A moment bootstrap for the Hubbard model on the square-octagon lattice at n = 1

Spin-½ electrons move on an infinite two-dimensional lattice with sites A, B, C and D in each cell. Each cell's bonds, with the far end's cell offset in brackets, are of two types:
  α (in squares): A–B, A–D, B–C, C–D
  β (between squares): A–C(1,0), B–D(0,1)
Each site has three bonds.

  H = −Σ_bonds t T_ij + Σ_sites (U/2) q_i²,

with T_ij = Σ_σ (c†_iσ c_jσ + h.c.) and q_i = n_i − 1. Here t = 1 and U = 4. There is n = 1 electron per site, and e is the ground-state energy per site. Which families of operators raise the lower bound on e most?

Bounds on e are rounded outwards (lower ones down, upper ones up). Gaps and percentages come from the rounded bounds.

For any operators O_a, the matrix ⟨O_a† O_b⟩ is positive semidefinite. The expectation values (moments) of a ground state averaged over the symmetries of H, particle–hole included, obey this. So the least energy of all symmetric moments that do, and that have the given density, is a lower bound, which a sum of squares certifies. Sites are named by position, so B10 is site B of cell (1,0). The equation of motion
  [c↑(A00), H] = 4(n↓(A00) − ½) c↑(A00) − [c↑(B00) + c↑(D00) + c↑(C10)]
suggests which O to try.

Positive density matrices on single bonds, kept throughout, give e ≥ −2.1623. At that optimum the amplitudes g = ⟨c†_i↑ c_j↑⟩ around a site have Σg² = 3 × 0.4744² ≈ 0.675, above Pauli's limit ⟨n↑⟩(1 − ⟨n↑⟩) = 0.500 × 0.500 ≈ 0.250. Operators are taken from windows: those of radius 0 to 2, counted in bonds, around the sites A00 B00 C00 D00 D01 hold 5, 10 and 19 sites. Taking as O every c_i and c†_i in the largest window gives −1.3413. That optimum has Σg² = 2 × 0.243² + 0.255² ≈ 0.183. The site is empty, spin up, spin down or doubly occupied with probabilities 0.035, 0.465, 0.465 and 0.035, for which Cauchy–Schwarz allows 0.465(√0.035 + √0.035)² ≈ 0.065, so no state has these moments. Adding b_iσ = (2n_i,−σ − 1)c_iσ gives −0.8769. With windows of radius 0, 1 and 2 this bound is −0.9841, −0.9013 and −0.8769.

Upper bounds come from trial states. Uncorrelated sites, filled at random so as to minimize just the on-site terms, have energy 0. A Hartree–Fock state in a doubled cell (local spins up to 0.36, hardly any net spin) gives e ≤ −0.6470. Separate strips holding 11/12 of the bonds, in matrix-product states of bond dimension 120, give e ≤ −0.6674. A gap is the distance from a lower bound to −0.6674, relative to the energy 0.6674 gained over the uncorrelated sites.

Each round now tries every remaining family and keeps the best. One-site operators fill the window of radius 2, and the others that of radius 1, which has 10 bonds. Here a pair i, j is a bond; a triple i, j, k is any three connected sites; l is two bonds from i; S is the spin. Adjoints and all spin components are included. The 4-site ρ is the density matrix of the sites A00 B00 C00 D01. A ground state also has ⟨[H, O]⟩ = 0, which is tried for number-conserving O of low degree whose equation needs no new moments. Trials above a size limit were skipped. Each entry is the rise of the rounded lower bound, in percent of the distance 0.2095 from −0.8769 to the upper bound, and 0 stands for anything under 0.05.
family | new moments at first | round 1 | round 2 | round 3 | round 4 | round 5 | round 6
{n_i, n_i², S_i, c†_i c_j} | 150 | 0 | 0 | 0 | 0 | 0 | 0.1
{c_i c_i, c_i c_j} | 50 | 0 | 0 | 0 | 0 | 0 | 0
q_i c_j | 82 | 6.3 | 0.6 | 0.6 | 0.3 | 0.5 | kept
S_i c_j | 102 | 26.3 | kept | kept | kept | kept | kept
c†_i c_j c_j | 81 | 1.6 | 0.3 | 0.2 | 0.2 | 0.3 | 0.4
S_i S_j | 36 | 0 | 0 | 0 | 0 | 0 | 0
S_i b_j | 102 | 11.9 | 6.2 | 8.1 | kept | kept | kept
c†_i c_j c_k | 661 | 4.2 | 3.7 | 3.1 | not tried | not tried | not tried
c†_i c_l | 91 | 0 | 0 | 0 | 0 | 0 | 0
q_i c_l | 123 | 1.9 | 0.9 | 0.5 | 0.7 | kept | kept
S_i c_l | 162 | 13.1 | 7.3 | kept | kept | kept | kept
4-site ρ | 256 | 6.4 | 1.3 | 0.3 | 0.4 | 0.4 | 0.4
⟨[H, O]⟩ = 0 | 0 | 0 | 0 | 0 | 0 | 0 | 0

In the ladder each row adds to those above it. The last columns are some uncertified means at one optimum. Sums and limits use their unrounded values.
added | moments | largest matrix | seconds for this solve alone | lower bound | gap | q_i² | T_ij on α | T_ij on β | S_i·S_j on α | S_i·S_j on β | Σg² | its Cauchy–Schwarz limit
bonds only | 13 | 4 | <0.1 | −2.1623 | 224% | 0.342 | 1.897 | 1.897 | −0.494 | −0.494 | 0.675 | 0.225
c_i | 25 | 19 | <0.1 | −1.3413 | 101% | 0.070 | 0.971 | 1.022 | −0.679 | −0.697 | 0.183 | 0.065
b_i | 55 | 38 | <0.1 | −0.8769 | 31% | 0.199 | 0.789 | 0.970 | −0.400 | −0.449 | 0.137 | 0.159
S_i c_j | 157 | 58 | <0.1 | −0.8218 | 23% | 0.236 | 0.775 | 1.036 | −0.192 | −0.310 | 0.142 | 0.180
S_i c_l | 389 | 84 | 0.3 | −0.8066 | 21% | 0.238 | 0.765 | 1.036 | −0.184 | −0.301 | 0.140 | 0.181
S_i b_j | 636 | 104 | 0.7 | −0.7897 | 18% | 0.246 | 0.763 | 1.037 | −0.196 | −0.312 | 0.140 | 0.185
q_i c_l | 914 | 130 | 1 | −0.7882 | 18% | 0.246 | 0.760 | 1.038 | −0.194 | −0.313 | 0.140 | 0.185
q_i c_j | 1113 | 150 | 2 | −0.7872 | 18% | 0.246 | 0.760 | 1.038 | −0.193 | −0.313 | 0.139 | 0.185
4-site ρ | 1315 | 150 | 2 | −0.7864 | 18% | 0.247 | 0.760 | 1.040 | −0.188 | −0.311 | 0.140 | 0.186
A spin with three neighbours has Σ_j S_i·S_j ≥ −1.25. In the row 'b_i', a site holds a spin with probability 0.802, which allows −1.003, yet the sum is −1.248. The later rows respect this to 0.01.

From the bound −0.7864 after round 6, leaving out c_i costs 0.0618; b_i costs 0.0246; S_i c_l costs 0.0142; S_i b_j costs 0.0118; S_i c_j costs 0.0092; q_i c_l costs 0.0016; q_i c_j costs 0.0010; 4-site ρ costs 0.0008.

The gap 0.1190 of the best bound splits among the terms of H by the difference of their uncertified means:
term | coefficient per site | mean in the bound | in the best trial state | part of the gap
q_i² | 2 | 0.247 | 0.212 | −0.070
T_ij on α bonds | −1 | 0.760 | 0.741 | 0.019
T_ij on β bonds | −0.5 | 1.040 | 0.700 | 0.170

Result: −0.7864 ≤ e ≤ −0.6674, a gap of 18%. The best mean-field energy found, −0.6470, is too high by 0.0204 to 0.1394.